Two proposed lower bounds for three attracting masses, 1, 3 and 7

In the 3D continuum (ħ = 1), three particles with masses 1, 3 and 7 have
H = p₁²/2 + p₂²/6 + p₃²/14 − 3/r₁₂ − 3/r₁₃ − 2/r₂₃.
E is the bottom of the spectrum at zero total momentum.
Test these claims.
(a) The local energy of exp(−9r₁₂/4 − 21r₁₃/8 − 4.2r₂₃) is −11.5125 − (189/32)·cos θ₁ − 3.15·cos θ₂ − 1.575·cos θ₃, with θᵢ the angle at i. A triangle's cosines sum to at most 3/2, at 60°, so E ≥ −11.5125 − (189/32 + 3.15 + 1.575)/2.
(b) Replace each −g/r by its tangent in r², −3g/(2d) + gr²/(2d³), with g/d³ = 2mᵢmⱼ. All six modes then have frequency √22, so E ≥ 3√22 − 1.5·(54^(1/3) + 126^(1/3) + 168^(1/3)).

Final and intermediate bounds are rounded outwards (lower ones down, upper ones up) unless marked otherwise, with their coefficients rounded in the safe direction. The gap comes from the printed bounds.

1. A trial state. Any state's mean energy bounds E from above. Put r₁₂ = x + y, r₁₃ = x + z, r₂₃ = y + z, with volume r₁₂r₁₃r₂₃ dx dy dz. For the weight exp(−αx − βy − γz), let Π = αβγ. In units of 1/Π³, the overlap (the integral of 1) is 2(α + β + γ)(αβ + αγ + βγ) − 4Π, and the integral of 1/r₁₂ is 2α²β² + (α + β + γ)Π. By parts, ψ = e^(−F) has ⟨p²⟩ = ⟨∇²F⟩/2. Take ψ = exp(−r₁₂ − 3r₁₃/2 − 5r₂₃/2).
ψ² has (α, β, γ) = (5, 7, 8), Π = 280 and overlap 2·20·131 − 4·280 = 4120. 1/r₁₂ gives 2·35² + 5600 = 8050, 1/r₁₃ gives 2·40² + 5600 = 8800 and 1/r₂₃ gives 2·56² + 5600 = 11872.
Then p₁² gives 8050 + (3/2)·8800 = 21250, p₂² gives 8050 + (5/2)·11872 = 37730 and p₃² gives (3/2)·8800 + (5/2)·11872 = 42880. The kinetic energy is (1/2)·21250 + (1/6)·37730 + (1/14)·42880 = 419500/21 and the net attraction is 3·8050 + 3·8800 + 2·11872 = 74294.
Multiplying the exponents by λ gives ⟨H⟩ ≤ 4.8486λ² − 18.032λ. At λ ≈ 1.860, E ≤ −18.032²/(4·4.8486) ≤ −16.76.

2. A bound that holds. Each of these momenta is conjugate to its pair's separation, and is squared using p₁ + p₂ + p₃ = 0:
k₁₂ = 2p₁/3 − p₂/3, k₁₂² = 2p₁²/3 + p₂²/3 − 2p₃²/9
k₁₃ = 0.8p₁ − p₃/5, k₁₃² = 0.8p₁² − 0.16p₂² + p₃²/5
k₂₃ = 0.55p₂ − 0.45p₃, k₂₃² = −0.2475p₁² + 0.55p₂² + 0.45p₃²
The kinetic energy is at least 0.376k₁₂² + 0.367k₁₃² + 0.181k₂₃², term by term:
p₁²: (2/3)·0.376 + 0.8·0.367 − 0.2475·0.181 ≤ 1/2
p₂²: (1/3)·0.376 − 0.16·0.367 + 0.55·0.181 ≤ 1/6
p₃²: −(2/9)·0.376 + 0.2·0.367 + 0.45·0.181 ≤ 1/14
As ak² − g/r ≥ −g²/(4a), E ≥ −(9/0.376 + 9/0.367 + 4/0.181)/4 ≥ −17.64.

3. The claims.
(a) comes to about −16.83, which the bounds here don't decide. The argument fails. With unequal weights the equilateral triangle isn't the worst: the cosine terms reach 189/32 + 3.15 − 1.575 ≈ 7.481, not 5.316.
(b) comes to −7.40 (rounded down), and is false: the trial state lies at least 9.36 below it. −1/r is concave in r², so its tangents lie above it, and the number is an upper bound.

Result: −17.64 ≤ E ≤ −16.76. The gap is 5.3% of the trial state's total binding, 16.76.